Ground-space overlaps and the gap of a qutrit chain with a matrix-product ground state

On an infinite chain with the states |0⟩, |1⟩, |2⟩, Ω has amplitudes ⋯A(s₁)A(s₂)⋯, where
A(0) = [[1,−1], [−2,−1]]
A(1) = [[2,1], [−1,−1]]
A(2) = [[1,−2], [2,−1]]
In H = Σhᵢ, each h projects 2 adjacent sites on the kernel of their density matrix in Ω. Bound the bulk gap Δ.

All bounds are rounded outwards (lower ones down, upper ones up). Percentages come from the printed bounds.

The entries of A(s₁)A(s₂) give the 2-site states that occur in Ω:
(1,1): 3|00⟩ + 3|01⟩ − |02⟩ + 3|11⟩ + 4|12⟩ + 5|20⟩ + 4|21⟩ − 3|22⟩
(1,2): 2|01⟩ − |02⟩ − 3|10⟩ + |11⟩ − 5|12⟩ + |20⟩ + 3|21⟩
(2,1): −3|01⟩ − 4|02⟩ + |10⟩ − |11⟩ − 3|12⟩ + 4|20⟩ + 5|21⟩
(2,2): 3|00⟩ − |01⟩ + 5|02⟩ + 2|10⟩ + 3|12⟩ − |20⟩ + 3|21⟩ − 3|22⟩
They span 4 of 9 dimensions. Products of length 2 span all 2×2 matrices and 3 sites have exactly 4 zero-energy states. So on any longer stretch those differ only by their end indices, and Ω is the infinite chain's only one.

Lower bounds. Let εₘ be the least nonzero level of m consecutive terms with open ends. Terms more than 1 apart commute, so their products are ≥ 0, and ‖h‖ ≤ 1. Squaring the block and adding its translates, as Knabe did, then gives Δ ≥ (mεₘ − 1)/(m − 1), which no length below makes positive. A semidefinite program also finds a γ for which H² − γH splits into positive m-term pieces and positive distant products, so Δ ≥ γ.
m | largest matrix | εₘ ≥ | unknowns in the program | γ | seconds
2 | 27 | 0.2744 | 15 | fails (≈ −0.034) | 0.01
3 | 81 | 0.2144 | 276 | 0.0347 | 0.2
4 | 243 | 0.1468 | 3003 | 0.0399 | 8
5 | 729 | 0.1245 | – | not run | 0.4

The transfer map E(X) = ΣA(s)XA(s)ᵀ is [[6,−1,−1,6], [−2,−4,−3,2], [−2,−3,−4,2], [9,1,1,3]] on X₁₁,X₁₂,X₂₁,X₂₂. From (x + 1)(x − 12)(x² + 10x + 13) = 0 its top eigenvalue is λ = 12, with left eigenvector L = [[167,−3], [−3,110]] and right R = diag(1, 1). The next in modulus is −8.46, so the correlation length is 2.86.

Inner products of n-site ground states are entries of Eⁿ:
E²: [[94,7,7,50], [20,29,28,−20], [20,28,29,−20], [77,−13,−13,67]]
E³: [[986,−93,−93,742], [−174,−240,−239,174], [−174,−239,−240,174], [1117,81,81,611]]
E⁴: [[12966,407,407,7770], [1480,2025,2024,−1480], [1480,2024,2025,−1480], [11877,−1073,−1073,8859]]
They fix δ = ‖G_XY G_YZ − G_XYZ‖, where G projects on the zero-energy states of adjacent stretches X, Y, Z. Following Fannes, Nachtergaele and Werner, cover the chain by blocks XY of m terms, s = |X| = |Z| sites apart. Each is at least εₘ(1 − G), and those projectors add up to an operator with gap at least 1 − 2δ. Averaging over the s placements gives Δ ≥ (s/m)εₘ(1 − 2δ):
2+1+2 sites: δ ≤ 0.758, no bound
2+2+2 sites: δ ≤ 0.441, Δ ≥ (2/3)·0.2144·0.118 ≥ 0.0168
3+2+3 sites: δ ≤ 0.499, Δ ≥ (3/4)·0.1468·0.002 ≥ 0.000220
3+3+3 sites: δ ≤ 0.365, Δ ≥ (3/5)·0.1245·0.27 ≥ 0.0201
Nachtergaele's martingale method instead sorts an excitation by the leftmost site Z at which it leaves the ground space. If YZ has n sites and m terms, X is infinite and δ√n < 1, then Δ ≥ εₘ(1 − δ√n)²/m:
∞+2+1 sites: δ ≤ 0.469, δ√3 ≤ 0.813, Δ ≥ 0.2744·0.187²/2 ≥ 0.00479
∞+3+1 sites: δ ≤ 0.333, δ√4 ≤ 0.666, Δ ≥ 0.2144·0.334²/3 ≥ 0.00797
∞+4+1 sites: δ ≤ 0.227, δ√5 ≤ 0.508, Δ ≥ 0.1468·0.492²/4 ≥ 0.00888
∞+5+1 sites: δ ≤ 0.161, δ√6 ≤ 0.395, Δ ≥ 0.1245·0.605²/5 ≥ 0.00911

One site has density matrix [[890,512,162], [512,1073,−122], [162,−122,1361]]/3324. A single mode Σₓe^(ikx)(Oₓ − ⟨O⟩)Ω is orthogonal to Ω, so Δ is at most its energy f/S, where f and S are the Fourier sums over all x of ⟨O₀†HOₓ⟩ and of the connected Cₓ = ⟨O₀†Oₓ⟩. Cₓ and S come from unrounded values:
O | ⟨O⟩ | C₀, C₁, C₂ | f | k | S | Δ ≤
|0⟩⟨0| | 0.268 | 0.196, −0.00919, 0.00548 | 0.278 − 0.0150 cos k | π | 0.251 | 1.17
|0⟩⟨1| | 128/831 | 0.299, −0.0634, 0.0203 | 0.309 − 0.0627 cos k | π | 0.548 | 0.679
|0⟩⟨2| | 27/554 | 0.407, −0.0841, 0.0428 | 0.5277 − 0.06538 cos k | π | 0.8513 | 0.697
|1⟩⟨0| | 128/831 | 0.244, −0.0634, 0.0203 | 0.25134 − 0.081620 cos k | π | 0.49326 | 0.676
|1⟩⟨1| | 0.323 | 0.219, −0.0591, 0.0300 | 0.1784 − 0.01070 cos k | π | 0.5290 | 0.358
|1⟩⟨2| | −61/1662 | 0.408, −0.0139, 0.0155 | 0.558 + 0.00546 cos k | π | 0.543 | 1.02
|2⟩⟨0| | 27/554 | 0.265, −0.0841, 0.0428 | 0.3255 − 0.06715 cos k | π | 0.7096 | 0.554
|2⟩⟨1| | −61/1662 | 0.321, −0.0139, 0.0155 | 0.477 + 0.00433 cos k | π | 0.457 | 1.04
|2⟩⟨2| | 0.409 | 0.242, −0.105, 0.0689 | 0.2016 − 0.03683 cos k | π | 0.9143 | 0.261
Optimizing a plane wave of one tensor that replaces the A's on 1, 2, 3, 4, 5 sites (8, 24, 72, 216, 648 parameters, 3 s) gives Δ ≤ 0.0434, 0.0417, 0.0416, 0.0416, 0.0416 at k = π.

So 0.0399 ≤ Δ ≤ 0.0416, a width of 4.1% of the upper bound. Overlapping blocks reach 48% of the upper bound, and the martingale method 22%.